A spin-1 Coulomb problem with Rashba coupling

In effective atomic units, H = ½p² + 1.5(S_xp_y − S_yp_x) − 1/r, with spin-1 matrices S. Enclose E, the second level with J_z = L_z + S_z = 0, in the 2D continuum.

Bounds are rounded outwards (lower ones down, upper ones up), and each ε up to which W ≥ 0 is proved is rounded down. Gaps and percentages come from the printed numbers.

Without the attraction, H₀ has the lowest band ½p² − √((1.5p_y)² + (1.5p_x)²). Its minimum is at |p| = 1.5, where the energy is E₀ = −1.5²/2 = −1.125.

Giving 0.15p² to the attraction puts its second level in this sector, n = 3/2, at −(2/9)/0.3. Then the band of H₀ − 0.15p² starts at −1.5²/1.4 = −45/28. Together, E ≥ −2.3479.

To prove E ≥ ε, show that H − ε has at most one negative eigenvalue. For a share t of the kinetic energy, write H − ε = [t(p² + λ²)/2 − 1/r] + W. The bracket is diagonal in the Sturmians, which are Coulomb functions with the common exponent λ and ⟨1/r⟩ = 1. Its entries are tλn − 1, with n = radial nodes + |m| + ½, so only the first few are negative. If W ≥ 0, then W ≥ WP(PWP)⁻¹PW for any projector P (Aronszajn), and with P on a few Sturmians that leaves a finite matrix.

Now P takes all Sturmians with n ≤ N. The upper bound is Rayleigh–Ritz's in the same shells, with its own λ, and both are checked in interval arithmetic.
N | functions | λ | t | lower | upper | gap/binding | seconds, given λ
3/2 | 4 | 2 | 0.25 | −2.01 | −0.2 | 4.7 | 0.007
5/2 | 7 | 2 | 0.19 | −1.77 | −1.11 | 1.7 | 0.008
9/2 | 13 | 2 | 0.14 | −1.600 | −1.429 | 0.44 | 0.008
13/2 | 19 | 2 | 0.123 | −1.533 | −1.494 | 0.10 | 0.01
19/2 | 28 | 2 | 0.118 | −1.5134 | −1.5104 | 0.0078 | 0.01
27/2 | 40 | 2 | 0.118 | −1.511883 | −1.511808 | 1.9e-4 | 0.01
39/2 | 58 | 2 | 0.118 | −1.51184759 | −1.51184735 | 6.2e-7 | 0.01
The binding energy obeys 0.38684735 ≤ E₀ − E ≤ 0.38684759, and relative gaps use its lower end. The earlier lower bound falls short of the best upper one by 216% (shared kinetic energy).

At N = 27/2 and λ = 2, a small t leaves more Sturmians with tλn < 1, and a large t makes W ≥ 0 fail sooner:
t | 1/(tλ) | W ≥ 0 is proved up to ε = | lower
0.01 | 50.0 | −1.1564 | none found
0.03 | 16.7 | −1.2198 | none found
0.06 | 8.33 | −1.3169 | −1.51216
0.118 | 4.24 | −1.5116 | −1.511883
0.23 | 2.17 | −1.9211 | −1.922

The best Ritz function's moments (uncertified) are ⟨1/r⟩ ≈ 0.678, ⟨r⟩ ≈ 2.01 and ⟨S_xp_y − S_yp_x⟩ ≈ −1.56. The weights of abs(m) = 0 and 1 are 0.5212 and 0.4788.

Other levels, bounded the same way:
sector | level | lower | upper | level − E ≥ | ≤
J_z = 1 | 1 | −3.24994 | −3.24993 | −1.73810 | −1.73808
J_z = 2 | 1 | −1.74983 | −1.74978 | −0.23799 | −0.23793
J_z = 0 | 1 | −3.83057 | −3.83032 | −2.31873 | −2.31847

Varying a factor on the coupling:
factor | E₀ | binding at least | at most
0.3 | −0.10125 | 0.27767 | 0.27768
0.7 | −0.55125 | 0.35193 | 0.35194
1 | −1.125 | 0.38684 | 0.38685
1.4 | −2.205 | 0.41706 | 0.41709